Anharmonic zero-point energy of BCl₂

In dimensionless normal coordinates q ∈ ℝ³, without rotational and Coriolis terms, model BCl₂ by H = Σωᵢ(pᵢ² + qᵢ²)/2 + V₃ + V₄ + 0.015Σqᵢ⁶, with pᵢ = −i∂ᵢ. In cm⁻¹, ω₁ = 968 (B–Cl stretch), ω₂ = 682 (B–Cl stretch) and ω₃ = 282 (bend), and

V₃ = −122q₁²q₂ − 7.2q₁²q₃ − 10q₂³ − 33q₂²q₃,
V₄ = 2.6q₁⁴ + 11q₁²q₂² − 4.5q₁²q₃² − 0.48q₂⁴ + 3.4q₂³q₃ − 0.22q₂²q₃² + 0.29q₃⁴.

These are the leading terms, rounded, of a fit to B3LYP/def2-TZVPP gradients, and the sextic wall is added by hand. Bound the lowest eigenvalue E. All claims are about this model, not about experiment.

Bounds, including any figure marked "at least", are rounded outwards (lower ones down, upper ones up), and the threshold for t is rounded up. Widths and percentages come from the printed numbers.

The wall is needed. Without it, the potential along q = t(0, 1, 0) is 341t² − 10t³ − 0.48t⁴, negative beyond t = 18.3, so a wave packet moved out there has arbitrarily low energy.

The harmonic ground state has energy 966, plus ¾(2.6 − 0.48 + 0.29) + ¼(11 − 4.5 − 0.22) = 3.3775 from V₄ and 0.084375 from the wall. So E ≤ 969.461875. At second order, V₃'s mean slopes lower this by 76²/1364 + 20.1²/564 = 4.951, and its three-quantum states by 1.629 (1.421 from q₁²q₂). The result, 962.882, is no bound.

For polynomials Wᵢ(q), ‖(∂ᵢ + Wᵢ)ψ‖² ≥ 0 says that pᵢ² ≥ ∂ᵢWᵢ − Wᵢ². So E ≥ L if the potential plus Σωᵢ(∂ᵢWᵢ − Wᵢ²)/2 − L is a sum of squares. A semidefinite program finds W and Gram matrices of sizes 13 and 7, which are then made exact and checked. The slack is the distance from L to the best upper bound, 962.963, relative to the 6.50 by which the harmonic state lies above that.

terms in Wᵢ | coefficients | L | slack | time
linear | 7 | 591.4 | 5720% | 100 ms
linear, and qᵢ², qᵢ³ | 12 | 828.0 | 2080% | 90 ms
any quadratic (without qᵢ³) | 17 | 904.7 | 896% | 100 ms
cubic in qᵢ and one other mode | 30 | 962.17 | 12% | 90 ms
any cubic | 33 | 962.26 | 11% | 100 ms

Ritz's method gives E ≤ 964.56 with up to 2 quanta (10 states), 962.969 with up to 4 quanta (35 states), 962.964 with up to 6 quanta (84 states) and 962.963 with up to 14 quanta (680 states).

The last certificate's largest terms are

W₁ ≈ 1.001q₁ − 0.098q₁q₂ − 0.002q₁q₃² + 0.002q₁³ + 0.001q₁q₂²
W₂ ≈ 0.998q₂ − 0.085 − 0.039q₁² − 0.032q₂q₃ − 0.014q₂²
W₃ ≈ 0.996q₃ − 0.042 − 0.039q₂² − 0.021q₁² − 0.009q₁²q₃

To first order, −122q₁²q₂ calls for 2·(−122)/2618 = −0.093 as the coefficient of q₁q₂ in W₁; the optimum has −0.098. The dual program is a relaxation: it minimizes the energy over moments of q that obey just these inequalities. The next table gives the fall in L when one Wᵢ alone is kept linear, and uncertified moments for linear W / cubic W / the best Ritz state.

mode | loss | ⟨q⟩ | ⟨q²⟩ | ⟨q⁴⟩
1 (968) | 98 | 0 | 0.716 / 0.506 / 0.505 | 36.94 / 0.58 / 0.77
2 (682) | 76 | 0.008 / 0.112 / 0.111 | 0.881 / 0.518 / 0.517 | 64.74 / 0.72 / 0.81
3 (282) | 0.23 | 0.124 / 0.072 / 0.072 | 1.188 / 0.508 / 0.508 | 74.50 / 0.79 / 0.77

Of the first row's slack, the second row (one-mode terms) removes 64%, and the fourth (those and pairs of modes) 99.79%. For this model of BCl₂, 962.26 ≤ E ≤ 962.963, a width of 0.073% of E. The harmonic value 966 is too high by at least 3.0, and the second-order one is not excluded. With the wall raised from 0.015, the same methods give [962.71, 963.15] (width 0.44) at 0.045 and [963.27, 963.77] (width 0.50) at 0.15.

Gaps and ratios use the printed bounds unless stated. Intermediate decimals and uncertified values are each rounded from full precision. The final lower bound is the row 'any cubic', and needs its whole certificate, not just the terms printed.